A two-dimensional donor with Rashba coupling, in a Zeeman field

In effective atomic units, H = ½p² + ½(σ_xp_y − σ_yp_x) − σ_z − 1/r, with Pauli matrices σ. Enclose E, the lowest level with J_z = L_z + σ_z/2 = 3/2, in the 2D continuum.

Bounds are rounded outwards (lower ones down, upper ones up), and each ε up to which W ≥ 0 is proved is rounded down. Gaps and percentages come from the printed numbers.

Without the attraction, H₀ has the lowest band ½p² − √((½p_y)² + (½p_x)² + 1²). At its minimum the spin lies along the field, and the energy is E₀ = −1.

Absorbing the coupling into a matrix gauge field costs at most (0.25 + 0.25)/2, so the diamagnetic inequality gives E ≥ −2 − 0.25 − 1 = −3.25. Giving 0.385p² to the attraction puts its lowest level in this sector, n = 3/2, at −(2/9)/0.77. Then the band of H₀ − 0.385p² starts at −0.5²/0.46 − 0.23·1²/0.5 = −577/575. Together, E ≥ −1.2921. From above, the trial function r e^(−λr) with n, m, spin = 3/2, 1, ↑ has ⟨H⟩ = 0.5λ² − (2/3)λ − 1, and λ = 0.67 gives E ≤ −1.2222.

To prove E ≥ ε, show that H − ε has no negative eigenvalue. For a share t of the kinetic energy, write H − ε = [t(p² + λ²)/2 − 1/r] + W. The bracket is diagonal in the Sturmians, which are Coulomb functions with the common exponent λ and ⟨1/r⟩ = 1. Its entries are tλn − 1, with n = radial nodes + |m| + ½, so only the first few are negative. If W ≥ 0, then W ≥ WP(PWP)⁻¹PW for any projector P (Aronszajn), and with P on a few Sturmians that leaves a finite matrix. For one function φ, with w = ⟨s, Wφ⟩ on each Sturmian s, the determinant changes sign, so that one negative eigenvalue is lifted, if ⟨φ, Wφ⟩ + Σw²/(tλn − 1) < 0. Sturmians left out of a table have w = 0.

Project on one mixture φ = Σ c·s of Sturmians s, at t = 0.68, λ = 0.9 and ε = −1.281. Then the band of H₀ − 0.34p² starts at −1. That covers ε + tλ²/2 = −1.0056. With ⟨X⟩ for ⟨s, Xφ⟩ at λ = 0.9,
  w = ⟨s, Wφ⟩ = 0.288·n·c + 0.876⟨1⟩ + 0.5⟨σ_xp_y − σ_yp_x⟩ − ⟨σ_z⟩.
s (n, m, spin) | c | ⟨1⟩ | ⟨σ_xp_y − σ_yp_x⟩ | ⟨σ_z⟩ | w | tλn − 1 | w²/(tλn − 1)
3/2, 1, ↑ | 15 | 27.89 | −3.464 | 27.89 | 1.290 | −0.082 | −20.29
5/2, 1, ↑ | −3 | −22.767 | 0 | −22.767 | 0.6631 | 0.53 | 0.8296
5/2, 2, ↓ | −2 | −5.5556 | 25.981 | 5.5556 | 1.128 | 0.53 | 2.401
7/2, 1, ↑ | 0 | 4.714 | 1.414 | 4.714 | 0.1225 | 1.142 | 0.013
7/2, 2, ↓ | 0 | 2.4845 | −6.7082 | −2.4845 | 1.307 | 1.142 | 1.496
Here Σ cw = 15.10 and the last column sums to −15.55. Their total is negative, which lifts the only negative eigenvalue, so E ≥ −1.281.

Now P takes all Sturmians with n ≤ N. The upper bound is Rayleigh–Ritz's in the same shells, with its own λ, and both are checked in interval arithmetic.
N | functions | λ | t | lower | upper | gap/binding | seconds, given λ
3/2 | 1 | 0.85 | 0.771 | −1.2824 | −1.222 | 0.22 | 0.009
5/2 | 3 | 1.1 | 0.459 | −1.27802 | −1.27713 | 0.0032 | 0.01
7/2 | 5 | 1 | 0.55 | −1.27765 | −1.277438 | 7.6e-4 | 0.009
11/2 | 9 | 1.2 | 0.385 | −1.27752708 | −1.27752605 | 3.7e-6 | 0.01
15/2 | 13 | 1.2 | 0.38 | −1.2775265183 | −1.2775265156 | 9.7e-9 | 0.009
The binding energy obeys 0.2775265156 ≤ E₀ − E ≤ 0.2775265183, and relative gaps use its lower end. The earlier lower bounds fall short of the best upper one by 711% (diamagnetic inequality), 5.3% (shared kinetic energy) and 1.3% (mixture).

Perturbation theory from −2/9 adds −1 at first order, and −0.5 (|m| = 2) at second order. Its total, −1.722, is below the best lower bound by 160% of the binding energy.

At N = 7/2 and λ = 1, a small t leaves more Sturmians with tλn < 1, and a large t makes W ≥ 0 fail sooner:
t | 1/(tλ) | W ≥ 0 is proved up to ε = | lower
0.06 | 16.7 | −1.0300 | none found
0.1 | 10.0 | −1.0500 | none found
0.3 | 3.33 | −1.1500 | −1.2791
0.55 | 1.82 | −1.2750 | −1.27765
0.77 | 1.30 | −1.3885 | −1.389

The best Ritz function's moments (uncertified), with the first trial's in brackets, are ⟨1/r⟩ ≈ 0.533 (0.447), ⟨r⟩ ≈ 2.46 (2.99), ⟨σ_xp_y − σ_yp_x⟩ ≈ −0.253 (0) and ⟨σ_z⟩ ≈ 0.948 (1.00). The weights of abs(m) = 1 and 2 are 0.9738 and 0.0262.

Other levels, bounded the same way:
sector | level | lower | upper | level − E ≥ | ≤
J_z = 1/2 | 1 | −3.14906 | −3.14905 | −1.87154 | −1.87152
J_z = −1/2 | 1 | −1.64199 | −1.64198 | −0.36447 | −0.36445
J_z = −3/2 | 1 | −1.10866 | −1.10865 | 0.16886 | 0.16888

The sector's lowest level of H + gσ_z is concave in g, and its slope is the mean ⟨σ_z⟩. So the chords between lower bounds at ±g and E ≤ −1.2775265156 enclose that mean.
g | lower at g | lower at −g | mean ≥ | ≤
0.3 | −0.9988857827 | −1.5651915052 | 0.928 | 0.959
0.03 | −1.2491398166 | −1.3059979678 | 0.9462 | 0.9491
0.003 | −1.2746839267 | −1.2803699569 | 0.94752 | 0.94782